Temple's bound by hand for the lowest S level of charges −2, −1, +9 with masses 2, 3, ∞

Particles 1, 2 and 3 have charges −2, −1, +9 and masses 2, 3, ∞, and move in continuous space. With ħ = 1,
H = p₁²/4 + p₂²/6 − 18/r₁ − 9/r₂ + 2/r₁₂,
where r₁ and r₂ are measured from particle 3.
The S sector has L = 0 and even parity. Its continuum starts at E∞ = −324, the 1s energy of the pair (1, 3). Enclose its lowest level E₁ with a single exponential, relative to the binding energy B = E∞ − E₁.

Bounds are rounded outwards (lower ones down, upper ones up). Gaps and the final percentages come from the printed numbers.

The next level. Removing the positive term 2/r₁₂ lowers the first levels to −445.5 (1s1s) and −354.37… (1s2s), so, rounding down, E₂ ≥ −354.4. With no level in between, (H − E₁)(H + 354.4) ≥ 0, which is Temple's E₁ ≥ ⟨H⟩ − σ²/(−354.4 − ⟨H⟩) for a state with ⟨H⟩ < −354.4 and variance σ².

An uncorrelated function. Take φ = exp(−35.5r₁ − 25.5r₂), with θᵢ the angle at particle i:
Hφ/φ = −423.4375 − 0.25/r₁ − 0.5/r₂ + 2/r₁₂.
Here ⟨1/r₁⟩ = 35.5, ⟨1/r₂⟩ = 25.5 and ⟨1/r₁₂⟩ ≈ 18.45, so ⟨H⟩ ≈ −423.438 − 8.875 − 12.750 + 36.900 = −408.163, which rounds up to −408.16. Also ⟨1/r₁₂²⟩ ≈ 584.1, ⟨1/r₁²⟩ = 2520.5, ⟨1/(r₁r₁₂)⟩ ≈ 747.1, ⟨1/r₂²⟩ = 1300.5 and ⟨1/(r₂r₁₂)⟩ ≈ 598.7. The covariances of 1/r₁, 1/r₂ and 1/r₁₂ are
[1260, 0, 92.13; 0, 650.3, 128.2; 92.13, 128.2, 243.7].
Weighted by the coefficients in Hφ/φ, the diagonal gives 79 + 163 + 975 and the cross terms −349, so σ² ≈ 868. Subtracting 868/53.76 gives −424.4 ≤ E₁ ≤ −408.16.

A correlated function. Take φ = exp(−36r₁ − 26.5r₂ + 1.5r₁₂):
Hφ/φ = −21215/48 − 1/(6r₂) + 0.75/r₁₂ + 27 cos θ₁ + 13.25 cos θ₂.
Here ⟨1/r₂⟩ ≈ 25.403, ⟨1/r₁₂⟩ ≈ 17.877, ⟨cos θ₁⟩ = 38849/72176 and ⟨cos θ₂⟩ = 6597/9022, so ⟨H⟩ ≈ −441.9792 − 4.2338 + 13.4078 + 14.5329 + 9.6886 = −408.5837, which rounds up to −408.58. The covariances of 1/r₂, 1/r₁₂, cos θ₁ and cos θ₂ are
[657, 125, 3.48, −3.80; 125, 225, −1.32, −1.79; 3.48, −1.32, 0.233, −0.0498; −3.80, −1.79, −0.0498, 0.141].
Weighted by the coefficients in Hφ/φ, the diagonal gives 18.3 + 126.6 + 169.9 + 24.8 and the cross terms −170.5, so σ² ≈ 169. Subtracting 169/54.18 gives −411.70 ≤ E₁ ≤ −408.58.

For scale, a separate calculation with 91 Hylleraas terms gives −408.94978 ≤ E₁ ≤ −408.94936, whose upper end gives B ≈ 84.9. These are several choices of exp(−αr₁ − βr₂ + γr₁₂), some tuned on a coarse grid:
choice | α, β, γ | E₁ ≤ | σ² | E₁ ≥ | gap/B
hydrogenic | 36, 27, 0 | −407.08 | 1050 | −427.1 | 0.24
tuned for ⟨H⟩ at γ = 0 | 35.5, 24, 0 | −408.40 | 991 | −426.8 | 0.22
tuned for Temple at γ = 0 | 35.5, 25.5, 0 | −408.16 | 868 | −424.4 | 0.19
tuned for ⟨H⟩ | 36, 25, 1.2 | −408.789 | 282 | −413.98 | 0.061
tuned for Temple | 36, 26.5, 1.5 | −408.58 | 169 | −411.70 | 0.037
exact cusps | 36, 27, 2.4 | −408.235 | 400.4 | −415.68 | 0.088

One more term, ψ = (1 + t f) exp(−36r₁ − 26.5r₂ + 1.5r₁₂), with t chosen for the lower bound:
f | t | E₁ ≤ | σ² | E₁ ≥ | gap/B
r₁₂² | −2.6 | −408.47 | 147 | −411.19 | 0.032
r₁r₂ cos θ₃ | 8.4 | −408.658 | 114.2 | −410.77 | 0.025
(r₁ − r₂)² | 1.1 | −408.617 | 161 | −411.59 | 0.035
r₂² | 9.7 | −408.812 | 144.1 | −411.47 | 0.031
The table leaves out f = r₁₂, r₁r₂, r₁, r₂ and (r₁₂ − r₂), each of which removes under 3% of the lower bound's error. For f = r₁r₂ cos θ₃, in Lehmann's form, E₁ ≥ −354.4 + ‖(H + 354.4)ψ‖²/⟨ψ|H + 354.4|ψ⟩ ≈ −354.4 − (3104.5 − 11.472t + 0.64305t²)/(54.184 + 0.010536t − 0.0013733t²), which at t = 8.4 is at least −410.77.

Measured from −408.94936, that function's upper bound is 0.34% of B higher and its lower bound 2.1% lower, against 43% without repulsion.